Intermediate Hamiltonians for a Green–Sellin–Zachor potential

In the continuum in three dimensions, H = −½∇² + V(r) in atomic units, with V(r) = −(1 + 5/(1 + 0.5(e^(2r) − 1)))/r. Bound the lowest level E with ℓ = 2 and with ℓ = 3, by splitting off a solvable Coulomb Hamiltonian H₀ and projecting the rest on N functions. Errors, in brackets, are relative to the binding energy.

Bounds are rounded outwards (lower ones down, upper ones up), and the Sturmians' κ and Z in the safe direction. Errors come from the printed numbers.

Write H = H₀ + W with W > 0. By Cauchy–Schwarz, W ≥ Σ|i⟩(B⁻¹)ᵢⱼ⟨j| for any N functions, where Bᵢⱼ = ⟨i|1/W|j⟩. Bazley takes H₀'s lowest eigenstates, so the levels are bounded below by those of an N×N matrix, but capped at the first level of H₀ that is left out. Ritz's upper bound uses ⟨i|W|j⟩ in place of B⁻¹. Integrals and eigenvalues are enclosed in interval arithmetic, and errors are measured from the middle of a validated node count's interval. The tables give that matrix's lowest eigenvalue, the cap, and the resulting bounds.

For ℓ = 2, −0.0558911 < E < −0.0558910, and the next level is between −0.03145 and −0.03144. The base potential −6/r leaves W = 5(1 − 2/(1 + e^(2r)))/r. H₀'s levels begin −2, −9/8 and −0.72, and its first two reduced radial functions are r³e^(−2r) and (1 − r/2)r³e^(−3r/2). In the first, ⟨1/W⟩ ≈ 0.380662, whose inverse 2.62700 replaces ⟨W⟩ ≈ 2.83153. For N = 2, with normalized functions, B ≈ [[0.380662, −0.0991182], [−0.0991182, 0.709833]] and B⁻¹ ≈ [[2.72612, 0.380665], [0.380665, 1.46194]].
N | matrix's lowest | cap | lower | Ritz | lower, next level
1 | 0.6270 | −9/8 | −1.13 (1920%) | 0.832 (1590%) | −1.13 (3490%)
2 | 0.1040 | −0.72 | −0.720 (1190%) | 0.147 (363%) | −0.720 (2190%)
3 | −0.01685 | −0.5 | −0.500 (795%) | −0.0071 (87%) | −0.500 (1490%)
4 | −0.04734 | −18/49 | −0.368 (558%) | −0.0449 (20%) | −0.368 (1070%)
6 | −0.055774 | −2/9 | −0.223 (299%) | −0.05571 (0.32%) | −0.223 (609%)
The cap sets the lower bound on E at N = 1, 2, 3, 4 and 6.

Bound Coulomb states are not complete, but the Sturmians Sₙ, which are r³ e^(−κr) times Laguerre polynomials orthonormal in the weight 1/r, are. With a base −Z/r, they make H₀ + ½κ² diagonal, with entries κ(n + 3) − Z for n = 0, 1, …. Projecting W on Sₙ/r then proves E ≥ −½κ² if that diagonal plus B⁻¹ is positive, and no omitted entry is negative. Any Z ≥ 6 keeps W positive, and Z is taken about as large as the omitted entries allow. The Ritz column uses its own κ, at which −½κ² is its result. For N = 1, κ = 1.5 and Z = 6 give the entries −1.5 and 0, and B⁻¹ ≈ 4.50516 lifts the first to 3.0. For N = 2, κ = 1.2 and Z = 6 give the entries −2.4, −1.2 and 0. Then B ≈ [[0.211963, 0.0140041], [0.0140041, 0.220017]], and the sum [[2.33773, −0.301557], [−0.301557, 3.36430]] has determinant 7.8.
N | κ | Z | lower | Sturmian Ritz | time
1 | 1.5 | 6 | −1.13 (1920%) | −0.055821 (0.13%) | 0.2 s
2 | 1.2 | 6 | −0.720 (1190%) | −0.055824 (0.12%) | 0.5 s
3 | 1 | 6 | −0.500 (795%) | −0.055831 (0.11%) | 0.7 s
4 | 0.858 | 6 | −0.369 (560%) | −0.055841 (0.090%) | 1.1 s
6 | 0.667 | 6 | −0.223 (299%) | −0.055854 (0.066%) | 1.9 s
From below, these Sturmians don't beat the best result with six bound states.

For ℓ = 3, −0.0312516403 < E < −0.0312516402, and the next level is between −0.02001 and −0.02000. With the base −6/r, H₀'s levels begin −9/8, −0.72 and −0.5, and its first two reduced radial functions are r⁴e^(−3r/2) and (1 − 3r/10)r⁴e^(−6r/5). In the first, ⟨1/W⟩ ≈ 0.607531, whose inverse 1.64601 replaces ⟨W⟩ ≈ 1.81580. For N = 2, with normalized functions, B ≈ [[0.6075305, −0.1724707], [−0.1724707, 1.053484]] and B⁻¹ ≈ [[1.72624, 0.282610], [0.282610, 0.995499]].
N | matrix's lowest | cap | lower | Ritz | lower, next level
1 | 0.5210 | −0.72 | −0.720 (2200%) | 0.691 (2310%) | −0.720 (3500%)
2 | 0.1122 | −0.5 | −0.500 (1500%) | 0.146 (567%) | −0.500 (2400%)
3 | 0.01311 | −18/49 | −0.368 (1080%) | 0.0221 (171%) | −0.368 (1740%)
4 | −0.01736 | −9/32 | −0.282 (802%) | −0.0145 (54%) | −0.282 (1310%)
6 | −0.030403 | −0.18 | −0.180 (476%) | −0.0301 (3.7%) | −0.180 (800%)
The cap sets the lower bound on E at N = 1, 2, 3, 4 and 6.

With Sturmians, the entries are κ(n + 4) − Z. For N = 1, κ = 1.2 and Z = 6 give the entries −1.2 and 0, and B⁻¹ ≈ 4.91853 lifts the first to 3.7. For N = 2, κ = 1 and Z = 6 give the entries −2, −1 and 0. Then B ≈ [[0.201631, 0.00234076], [0.00234076, 0.203774]], and the sum [[2.96022, −0.0569782], [−0.0569782, 3.90805]] has determinant 12.
N | κ | Z | lower | Sturmian Ritz | time
1 | 1.2 | 6 | −0.720 (2200%) | −0.031251580 (0.00019%) | 0.2 s
2 | 1 | 6 | −0.500 (1500%) | −0.031251580 (0.00019%) | 0.5 s
3 | 0.858 | 6 | −0.369 (1080%) | −0.031251580 (0.00019%) | 0.8 s
4 | 0.75 | 6 | −0.282 (802%) | −0.031251582 (0.00019%) | 1.1 s
6 | 0.6 | 6 | −0.180 (476%) | −0.031251587 (0.00017%) | 1.9 s
From below, these Sturmians don't beat the best result with six bound states.